Gd³³⁺ with a weaker or stronger exclusion principle

Gd³³⁺ (gallium-like gadolinium) has 31 electrons and a fixed nucleus, with H = Σᵢ(−½∇ᵢ² − 64/rᵢ) + W (continuum, nonrelativistic, atomic units), where W sums 1/rᵢⱼ over 465 pairs. Suppose that the electrons were fermions with g spin states: g = 2 is the real case, and g = 31 has the same lowest energy as bosons. Bound the lowest energy E(g) for g = 1, 2, 4, 5, 8 and 31.

Bounds on energies and on their ratios are rounded outwards (lower ones down, upper ones up). Gaps and percentages come from the printed numbers.

Without W, shell n holds gn² particles at −2048/n²:

g | shell populations | Σ 1/(2n²) | E(g) ≥
1 | 1, 4, 9, 16, 1 | 101/50 | −8274
2 | 2, 8, 18, 3 | 99/32 | −12672
4 | 4, 16, 11 | 83/18 | −18888
5 | 5, 20, 6 | 16/3 | −21846
8 | 8, 23 | 55/8 | −28160
31 | 31 | 31/2 | −63488

Smearing the 31 electrons to Gaussians of width s lowers their repulsion, and their difference from a screening charge (charges q shaped like exp(−r²/a²)) has a positive Coulomb energy. Dropping that square gives Onsager's inequality W ≥ Σᵢu(rᵢ) − D, with u(r) = maxₛ[Σq erf(r/√(a² + s²))/r − 1/(√(2π)s)] and D = ΣΣqq′/√(π(a² + a′²)). That leaves independent electrons, whose lowest levels we add up. This holds for every g, with g(2l + 1) places in each level of −½∇² − 64/r + u.

For g = 1, (q, a) = (1.7, 0.037), (5.3, 0.1), (12.1, 0.25), (11.9, 0.45) gives D ≤ 1478.91 and, per electron, the lower bounds 1s −1884.35, 2s −378.14, 2p³ −371.79, 3s −128.86, 3p³ −125.26, 3d⁵ −118.13, 4s −58.42, 4p³ −56.52, 4d⁵ −52.83, 4f⁷ −47.69, 5s −33.01, so E(1) ≥ −5332.12 − 1478.91 ≥ −6812. Hartree–Fock for 1s 2s 2p³ 3s 3p³ 3d⁵ 4s 4p³ 4d⁵ 4f⁷ 5s gives E(1) ≤ −6727.

For g = 2, (q, a) = (1.7, 0.023), (5.9, 0.066), (16.9, 0.18), (6.4, 0.38) gives D ≤ 2296.96 (the unrounded sum of self-energies near 50.1, 210, 633, 43.0 and cross terms near 162, 179, 32.2, 587, 110, 290) and, per electron, the lower bounds 1s² −1799.69, 2s² −330.92, 2p⁶ −318.74, 3s² −109.24, 3p⁶ −103.71, 3d¹⁰ −93.30, 4s² −52.01, 4p −49.65, so E(2) ≥ −8101.07 − 2296.96 ≥ −10399. Hartree–Fock for [Ar] 3d¹⁰ 4s² 4p gives E(2) ≤ −10220.

For g = 4, (q, a) = (2.3, 0.017), (3.3, 0.04), (12.7, 0.083), (12.7, 0.24) gives D ≤ 3423.48 and, per electron, the lower bounds 1s⁴ −1685.78, 2s⁴ −287.88, 2p¹² −267.42, 3s⁴ −97.83, 3p⁷ −90.98, so E(4) ≥ −12131.86 − 3423.48 ≥ −15556. Hartree–Fock for 1s⁴ 2s⁴ 2p¹² 3s⁴ 3p⁷ gives E(4) ≤ −15232.

For g = 5, (q, a) = (2.3, 0.015), (3.6, 0.035), (16.5, 0.084), (8.4, 0.23) gives D ≤ 4067.52 and, per electron, the lower bounds 1s⁵ −1637.37, 2s⁵ −268.62, 2p¹⁵ −245.16, 3s⁵ −93.46, 3p −86.19, so E(5) ≥ −13760.84 − 4067.52 ≥ −17829. Hartree–Fock for 1s⁵ 2s⁵ 2p¹⁵ 3s⁵ 3p gives E(5) ≤ −17426.

For g = 8, (q, a) = (2.1, 0.012), (4.9, 0.024), (13.7, 0.074), (10.3, 0.13) gives D ≤ 5404.78 and, per electron, the lower bounds 1s⁸ −1538.35, 2s⁸ −240.02, 2p¹⁵ −212.60, so E(8) ≥ −17415.96 − 5404.78 ≥ −22821. Hartree–Fock for 1s⁸ 2s⁸ 2p¹⁵ gives E(8) ≤ −22256.

For g = 31, (q, a) = (4.1, 0.0099), (16.8, 0.021), (10, 0.041) gives D ≤ 15572.00 (the unrounded sum of self-energies near 677, 5362, 973 and cross terms near 3348, 1097, 4115) and, per electron, the lower bounds 1s³¹ −1052.65, so E(31) ≥ −32632.15 − 15572.00 ≥ −48205. Hartree–Fock for 1s³¹ gives E(31) ≤ −46445. By hand, 31 copies of exp(−ζr) with ζ = 64 − 5 × 30/16 = 54.625 give −31ζ²/2 ≤ −46250.

Each gap, split by evaluating the steps in the determinant, against its exchange and self-interaction energy X (uncertified):

g | gap | gap/upper bound's size | smearing loss | dropped square | the rest | X | gap/X
1 | 85 | 1.3% | 31 | 52 | 2 | 153 | 0.56
2 | 179 | 1.8% | 79 | 98 | 2 | 191 | 0.94
4 | 324 | 2.1% | 147 | 174 | 3 | 235 | 1.4
5 | 403 | 2.3% | 183 | 216 | 4 | 258 | 1.6
8 | 565 | 2.5% | 253 | 308 | 4 | 303 | 1.9
31 | 1760 | 3.8% | 721 | 1023 | 16 | 516 | 3.4

Thomas–Fermi theory would make E proportional to g^(2/3), which ratios of the bounds can test.

g | (g/2)^(2/3) | E(g)/E(2), certified | that scaling is
1 | 0.630 | 0.646 to 0.667 | too small
4 | 1.587 | 1.464 to 1.523 | too large
5 | 1.842 | 1.675 to 1.745 | too large
8 | 2.520 | 2.140 to 2.233 | too large
31 | 6.217 | 4.466 to 4.717 | too large

So the exclusion principle costs Gd³³⁺ between 36046 and 37985 hartree.